Bose–Hubbard model on the trellis lattice at fixed chemical potential: moment bootstrap

Each site of the infinite trellis lattice (the 3.3.3.4.4 tiling, of ladders joined by zigzag bonds) holds any number of bosons, n = b†b. A site has 2 leg bonds, 1 rung bond and 2 zigzag bonds.
H = −Σ_leg (b_i†b_j + h.c.) − 2 Σ_rung (b_i†b_j + h.c.) − ½ Σ_zigzag (b_i†b_j + h.c.) + 2 Σ n_i(n_i − 1).
Bound e, the lowest energy per site over all particle numbers.

Bounds and proved ranges are rounded outwards (lower ends down, upper ends up). Gaps come from the rounded bounds.

For a first lower bound, dropping (b_i − b_j)†(b_i − b_j) ≥ 0 from every bond leaves 2n(n − 1) − 5n on each site. For n = 0, 1, 2, … this convex function starts 0, −5, −6, −3, 4, so e ≥ −6.

Trial states give the upper bounds −3.864 from a mean-field product with ⟨n⟩ = 1.48 and |⟨b⟩| = 1.17; −3.931 from a product of clusters of 4 sites.

The bootstrap works with the moments of a large periodic lattice's ground state, which stays a ground state when averaged over the space group, complex conjugation and the global phase. Let 1 be a neighbour of site 0 across a leg bond, 2 be a neighbour across a rung bond and 3 be a neighbour across a zigzag bond, and average over the choices. Then
e = 2⟨b†²b²⟩ − 2⟨b₀†b₁⟩ − 2⟨b₀†b₂⟩ − ⟨b₀†b₃⟩.
Minimizing this under constraints that the ground state obeys gives a lower bound. For any operators O, the matrix ⟨O†O′⟩ is positive (positivity), and ⟨[H, O]⟩ = 0 (stationarity). As no O can lower the energy, the matrix G(O, O′) = ½⟨O†[H, O′] + O′†[H, O]⟩ is positive too (stability). For example,
G(b, b) = −4⟨b†²b²⟩ + 2⟨b₀†b₁⟩ + 2⟨b₀†b₂⟩ + ⟨b₀†b₃⟩
G(b†, b†) = 8⟨n⟩ + 4⟨b†²b²⟩ − 2⟨b₀†b₁⟩ − 2⟨b₀†b₂⟩ − ⟨b₀†b₃⟩
G(n, n) = 2⟨b₀†b₁⟩ + 2⟨b₀†b₂⟩ + ⟨b₀†b₃⟩
G(b², b²) = −4⟨b†²b²⟩ − 8⟨b†³b³⟩ + 4⟨b₀†²b₀b₁⟩ + 4⟨b₀†²b₀b₂⟩ + 2⟨b₀†²b₀b₃⟩
G(b†b², b†b²) = −4⟨b†²b²⟩ − 12⟨b†³b³⟩ − 4⟨b†⁴b⁴⟩ + 4⟨b₀†²b₀b₁⟩ + 4⟨b₀†²b₀b₂⟩ + 2⟨b₀†²b₀b₃⟩ + 2⟨b₀†³b₀²b₁⟩ + 2⟨b₀†³b₀²b₂⟩ + ⟨b₀†³b₀²b₃⟩
G(b†², b†²) = 8 + 64⟨n⟩ + 52⟨b†²b²⟩ + 8⟨b†³b³⟩ − 8⟨b₀†b₁⟩ − 8⟨b₀†b₂⟩ − 4⟨b₀†b₃⟩ − 4⟨b₀†²b₀b₁⟩ − 4⟨b₀†²b₀b₂⟩ − 2⟨b₀†²b₀b₃⟩
G(b, b†b²) = −4⟨b†²b²⟩ − 4⟨b†³b³⟩ + 2⟨b₀†²b₀b₁⟩ + 2⟨b₀†²b₀b₂⟩ + ⟨b₀†²b₀b₃⟩

The first rung is positivity for the operators 1, b₀², b₀³, and b, b† and n on site 0 and its 5 neighbours. Later rungs add stationarity and stability, which grow with the moments in use, and these groups of operators with their adjoints (not counting any that the first rung has):
hops (10 operators): b_i†b_j, n_j on bonds at site 0
far (20 operators): b within two steps
cubics (52 operators): b_i, n_i b_i, n_i b_j, b_i†b_j² on the hops' bonds
pairs (21 operators): b_i², b_i b_j there
quartics (31 operators): b_i†²b_i², b_i†²b_i b_j, n_i n_j there
integers: ⟨O†(n₀ − m)(n₀ − m − 1)O′⟩ is positive, for m = 0…3 and O of degree 2 or less
Each dual certificate is checked in interval arithmetic. Its residual is controlled by a priori bounds ⟨b†ᵏbᵏ⟩ ≤ 2.3, 2.9, 4.8, 8.8, … for k = 1, 2, …, which follow from G(bᵏ, bᵏ) ≥ 0.

Each row keeps the earlier constraints. Where there was a choice, the first column shows the gap that each candidate would leave, and the best was taken. Gaps to −3.931 are relative to the size of the best trial state's hopping energy, which is 6.95.
gap if added | added | moments | largest matrix | e ≥ | gap | seconds (other candidates excluded)
– | first rung | 17 | 7 | −6.126 | 32% | 0.04
– | stationarity and stability | 32 | 7 | −6.126 | 32% | 0.04
hops 5.8%, far 32%, cubics 8.7%, pairs 32%, quartics 25%, integers 30% | hops | 204 | 17 | −4.337 | 5.8% | 0.1
far 5.8%, cubics 3.8%, pairs 4.7%, quartics 3.6%, integers 5.8% | quartics | 500 | 48 | −4.179 | 3.6% | 0.5
far 3.5%, cubics 3.2%, pairs 3.6%, integers 3.4% | cubics | 1339 | 48 | −4.155 | 3.2% | 5
far 2.3%, pairs 3.2%, integers 3.2% | far | 1755 | 48 | −4.090 | 2.3% | 10
pairs 2.3%, integers 2.3% | pairs | 1755 | 48 | −4.090 | 2.3% | 11
– | integers | 1755 | 48 | −4.089 | 2.3% | 11
The last rung has 185 stationarity equations. Its gap is 4.9% without stability, 3.8%* without quartics, 3.4% without cubics, 3.3% without hops, 3.2% without far and still 2.3% without any one of stationarity, pairs or integers. An asterisk means that the solver stalled short of the optimum, and the entry is the best that was certified with those constraints or some of them.

Some optimal moments of the first and last rungs follow. They are uncertified, and quantities at an optimum use their unrounded values. Extremizing a moment on the last rung, with the energy held below the best trial state's, proves a range for it. A dash marks a first-rung moment that isn't in e, or a range that wasn't calculated.
moment | first rung | last rung | proved range
⟨n⟩ | 1.75 | 1.50 | 1.40 to 1.58
⟨b†²b²⟩ | 1.31 | 1.49 | 1.28 to 1.67
⟨b₀†b₁⟩ | 1.75 | 1.41 | 1.26 to 1.48
⟨b₀†b₂⟩ | 1.750 | 1.432 | –
⟨b₀†b₃⟩ | 1.750 | 1.391 | –
⟨n₀n₁⟩ | – | 2.142 | –
⟨b†³b³⟩ | – | 0.949 | –
At the last optimum, G(b, b†b²)² ≤ G(b, b) G(b†b², b†b²) reads 1.28² ≤ 1.11 × 4.61. The density is strictly between 1 and 2, which excludes a Mott insulator of integer filling. Maximizing e under the same constraints, with no trial state, gives e ≤ −0.522. In all, −4.089 ≤ e ≤ −3.931. Fitted to the last rung's moments, the operator A ≈ b₀ + 0.33n₀b₀ − 0.12 Σ_leg b_j − 0.86 Σ_rung b_j − 0.094 Σ_zigzag b_j + 0.0068n₀ Σ_leg b_j + 0.034n₀ Σ_rung b_j − 0.0021n₀ Σ_zigzag b_j + 0.028 Σ_leg n_j b_j − 0.21 Σ_rung n_j b_j + 0.0054 Σ_zigzag n_j b_j has ⟨A†A⟩ = 0.0015 before rounding, against 1.5 for its first term alone, so its square is a nearly tight constraint.

With stationarity, stability, hops, quartics and cubics added, at other chemical potentials:
coefficient of Σ n | e ≥ | trial state's e | ⟨n⟩
2 | −1.66 | −1.49 | 0.77 to 1.08
1 | −2.78 | −2.57 | 1.06 to 1.35
−1 | −5.81 | −5.55 | 1.60 to 1.87
−2 | −7.72 | −7.44 | 1.87 to 2.13